Pairing of 13 active electrons in shells of a spherical metal cluster: quasi-spin bounds

Above one frozen level, the model keeps four levels (1p, 1d, 2s, 1f) at ε = 0, 1.3, 1.9, 2.9 (in model units), with room for 3, 5, 1, 7 time-reversed pairs. Of the 13 electrons, one in 1f stays unpaired (seniority 1), and its fixed energy 2.9 is left out. With p_j pairs in level j, and S₊ = Σ S_j₊ creating a pair in any state,
H = 2.6 p₂ + 3.8 p₃ + 5.8 p₄ − G S₊S₋, G = 0.5.
Bound the lowest energy E in this sector.

Bounds are rounded outwards (lower ones down, upper ones up), and the terms that go into them to the safe side. Gaps come from the printed numbers, unless stated otherwise.

Blocking leaves Ω = 3, 5, 1, 6 places for 6 pairs. The levels are quasi-spins 3/2, 5/2, 1/2, 3, with S_j₊S_j₋ = p_j(Ω_j − p_j + 1). The Fermi sea p = (3, 3, 0, 0) gives E ≤ 7.8 − 0.5·(3·1 + 3·3) = 1.8. The total quasi-spin is ≤ 15/2, so its Casimir gives S₊S₋ ≤ 6·10 = 60 and E ≥ 7.8 − 0.5·60 = −22.2. The state φ that attains 60 fills each level to 2/5, and has energy (2/5)·51.6 − 30 ≤ −9.36.

Pair vibrations (RPA). Close the lowest level, with three pairs and energy 0. Let b = S_j₋/√Ω_j above and S_j₊/√Ω_j below. Then b†b is at most the number of excitations and [b, b†] ≤ 1, so Bogoliubov's sum of squares for true bosons, if stable, still bounds H from below. Give the bosons the coupling 0.11, and bound the other 0.39 of G by the Casimir. The modes solve
3/z + 5/(2.6 − z) + 1/(3.8 − z) + 6/(5.8 − z) = 1/0.11.
At z = 1.669 the left side is at most 1.7975 + 5.3706 + 0.4693 + 1.4525 < 1/0.11, so this chemical potential is stable, and the root below that is ≤ 0.583. Its shift from the closed level gives the zero-point energy, and the three extra pairs count at the chemical potential, so E ≥ 0 + 3·1.669 − (0.583 − 0) − 0.39·60 ≥ −18.98.

Schur complement. The state φ draws 6 of 15 places without replacement, so its energy variance is (6·9/14)·[250.08/15 − (51.6/15)²] ≤ 18.663. Orthogonal to φ the quasi-spin is ≤ 13/2, so S₊S₋ ≤ 5·9 and H ≥ 7.8 − 0.5·45 = −14.7. The lower root of (−9.36 − E)(−14.7 − E) = 18.663 gives E ≥ −17.11.

Two-level pieces. Write H as a sum of three pieces, each with one step of the spectrum and a share of G, so that E is at least the sum of their minima. With q pairs above level k, a piece is tridiagonal in q, for two quasi-spins that Perron–Frobenius makes maximal.
k | piece | quasi-spins | q | lowest ≥
1 | 2.6 q − 0.205 S₊S₋ | 3/2, 6 | 3 to 6 | −1.223
2 | 1.2 q − 0.115 S₊S₋ | 4, 7/2 | 0 to 6 | −4.328
3 | 2 q − 0.18 S₊S₋ | 9/2, 3 | 0 to 6 | −7.303
Piece 1 has diagonal (1.035, 2.2, 4.185, 6.99) and off-diagonal −0.205·(√108, √160, √126). Shifted by 1.223, its pivots are 2.26, 1.41, 0.649, 0.056 > 0.
Piece 2 has diagonal (−2.07, −1.905, −1.28, −0.195, 1.35, 3.355, 5.82) and off-diagonal −0.115·(√126, √240, √300, √288, √210, √96). Shifted by 4.328, its pivots are 2.26, 1.69, 1.16, 0.726, 0.428, 1.20, 9.1 > 0.
Piece 3 has diagonal (−4.32, −3.58, −2.12, 0.06, 2.96, 6.58, 10.92) and off-diagonal −0.18·(12, √250, √288, √252, √160, √54). Shifted by 7.303, its pivots are 2.98, 2.16, 1.43, 0.843, 0.577, 4.90, 18 > 0.
Summing all three, E ≥ −12.86.

Barta. No off-diagonal element of H is positive, so E is at least the least local energy Hψ/ψ of any ψ > 0. With the amplitude Π x_j^p_j on each placement of the 6 pairs, Hψ/ψ = Σ 2ε_j p_j − G[6 + (Σ p_j/x_j)(Σ (Ω_j − p_j) x_j)]. For x = 1, 0.675, 0.571, 0.467, the five lowest of the 39 fillings p and the highest are
(0, 0, 0, 6): 34.8 − 0.5·(6 + 12.848·6.946) ≥ −12.83
(0, 0, 1, 5): 32.8 − 0.5·(6 + 12.458·6.842) ≥ −12.82
(3, 3, 0, 0): 7.8 − 0.5·(6 + 7.445·4.723) ≥ −12.79
(0, 5, 1, 0): 16.8 − 0.5·(6 + 9.1588·5.802) ≥ −12.77
(3, 2, 1, 0): 9 − 0.5·(6 + 7.7143·4.827) ≥ −12.62
(3, 0, 0, 3): 17.4 − 0.5·(6 + 9.424·5.347) ≥ −10.80
So E ≥ −12.83.

The projected BCS state (S₁₊ + 0.69 S₂₊ + 0.59 S₃₊ + 0.45 S₄₊)⁶|blocked⟩/6! has a squared norm of about 32.1, the t⁶ coefficient of (1 + t)³ (1 + 0.4761 t)⁵ (1 + 0.3481 t) (1 + 0.2025 t)⁶. It has ⟨p⟩ ≈ 1.93, 2.24, 0.366, 1.47 and, from unrounded values, Σ 2ε_j⟨p_j⟩ ≤ 15.71461 and ⟨S₊S₋⟩ ≥ 55.11086, so E ≤ 15.71461 − 0.5·55.11086 ≤ −11.8408. Barta's least and greatest local energies Hψ/ψ for a converged ψ > 0 (39 components, 9 ms) give −11.8444 ≤ E ≤ −11.8443, with ⟨p⟩ ≈ 1.93, 2.24, 0.361, 1.47. That upper bound is a gain of 13.6443 on the sea, of which this projected state misses 0.026%.

The column G = 0.5 gives the gap from each lower bound above to −11.8443, as a share of that gain. The other two use their own gains, and retuned, unrounded bounds.
method | G = 0.125 | G = 0.5 | G = 2 | time
Casimir | 614% | 76% | 15% | <1 ms
bosons | 230% | 52% | 11% | 70 ms
Schur | 569% | 39% | 0.48% | <1 ms
two-level pieces | 143% | 7.4% | 0.31% | 20 ms
Barta | 89% | 7.2% | 0.33% | 20 ms